Quenched free energy of a disordered antiferromagnetic Ising chain in a field

Ising spins ± sit on an infinite chain. A step adds a spin, with weight x if it differs from the last one, times u if it is +. Steps are independently of type A with (x, u) = (4, 6) or B with (x, u) = (3, 3), with probabilities 4/5 and 1/5. Bound γ = lim ⟨ln Z⟩/N = −βf per step.

Bounds are rounded outwards (lower ones down, upper ones up), as are the least and greatest ratios below. Gaps come from the printed numbers.

The state is the last spin, + or −. From the old state (row) to the new (column), the transfer matrices are A = [6 4; 24 1] and B = [3 3; 9 1].

By Jensen, averaging Z itself bounds γ from above: (4/5)A + (1/5)B = [27 19; 105 5]/5 has the characteristic polynomial 5λ² − 32λ − 372 and top eigenvalue 62/5, so γ ≤ 2.5177. Multiplying each type's matrix by some c > 0 only adds ⟨ln c⟩ to γ, but can improve this annealed bound (Morita). Annealing shifts the types' frequencies to 0.879 and 0.121, and c = (4, 7) counters that. It gives [117 85; 447 23]/5, with eigenvalue (70 + 46√19)/5 ≈ 54.1019, and subtracting (4/5) ln 4 + (1/5) ln 7 leaves γ ≤ 2.4927. Such weights on runs of 2, 3 and 4 steps give 2.492482, 2.4924724 and 2.4924703. From below, ln Z is convex in the entries' logarithms, so each entry may be replaced by its geometric mean: [5.2233 3.7764; 19.725 1] has eigenvalue 11.9969, and γ ≥ 2.4846.

End the product of matrices with the column e = (1, 2), which doesn't change γ. A step M after the k steps W multiplies Z by a weighted mean of the ratios of WMe's components to We's, whatever came earlier. So the mean logarithms of the least and greatest ratio bound γ.
k = 0: Ae = (14, 26): 13 to 14; Be = (9, 11): 11/2 to 9. So (4/5) ln 13 + (1/5) ln(11/2) ≤ γ ≤ (4/5) ln 14 + (1/5) ln 9, or 2.392 ≤ γ ≤ 2.551.
k = 1: AAe = (188, 362): 94/7 to 181/13; ABe = (98, 227): 7 to 227/26; BAe = (120, 152): 40/3 to 152/11; BBe = (60, 92): 20/3 to 92/11. So (16/25) ln(94/7) + (4/25) ln 7 + (4/25) ln(40/3) + (1/25) ln(20/3) ≤ γ ≤ (16/25) ln(181/13) + (4/25) ln(227/26) + (4/25) ln(152/11) + (1/25) ln(92/11), or 2.463 ≤ γ ≤ 2.538.
k = 2: AAAe = (2576, 4874): 13.464 to 644/47; AABe = (1496, 2579): 7.124 to 374/47; ABAe = (1328, 3032): 13.356 to 664/49; ABBe = (728, 1532): 6.748 to 52/7; BAAe = (1650, 2054): 1027/76 to 55/4; BABe = (975, 1109): 7.296 to 65/8; BBAe = (816, 1232): 308/23 to 68/5; BBBe = (456, 632): 158/23 to 38/5. The unrounded ratios give 2.470 ≤ γ ≤ 2.506.
k = 3: AAAAe = (34952, 66698): 13.568 to 13.685; AAABe = (19292, 38483): 689/92 to 7.896; AABAe = (20096, 34904): 13.433 to 13.534; AABBe = (10496, 19004): 7.016 to 7.369; ABAAe = (18116, 41654): 13.641 to 13.739; ABABe = (10286, 24509): 7.745 to 8.084; ABBAe = (9824, 20816): 1228/91 to 13.588; ABBBe = (5264, 11576): 94/13 to 7.557; BAAAe = (22350, 28058): 149/11 to 13.661; BAABe = (12225, 16043): 163/22 to 7.811; BABAe = (13080, 14984): 872/65 to 13.512; BABBe = (6780, 8084): 452/65 to 7.290; BBAAe = (11112, 16904): 463/34 to 13.721; BBABe = (6252, 9884): 521/68 to 353/44; BBBAe = (6144, 8576): 256/19 to 1072/79; BBBBe = (3264, 4736): 136/19 to 592/79. The unrounded ratios give 2.486 ≤ γ ≤ 2.503.

Gaps are relative to the plain annealed bound's excess over the last row's midpoint, 0.0252.
k | sequences | γ ≥ | γ ≤ | gap | time
3 | 16 | 2.486 | 2.503 | 67% | <0.01 s
4 | 32 | 2.4876 | 2.4955 | 31% | <0.01 s
5 | 64 | 2.4910 | 2.4948 | 15% | <0.01 s
6 | 128 | 2.4913 | 2.4932 | 7.5% | <0.01 s
7 | 256 | 2.49215 | 2.49299 | 3.3% | <0.01 s
8 | 512 | 2.49222 | 2.49262 | 1.6% | <0.01 s
10 | 2,048 | 2.492415 | 2.492504 | 0.35% | 0.01 s
12 | 8,192 | 2.492457 | 2.492478 | 0.083% | 0.07 s
14 | 32,768 | 2.4924669 | 2.4924714 | 0.018% | 0.2 s
16 | 131,072 | 2.49246903 | 2.49247003 | 0.0040% | 0.8 s

The periodic chain AABAA grows at 2.4934 per step, above γ. Long pure stretches, with eigenvalues (7 + √409)/2 and 2 + 2√7, give 2.4861, below γ.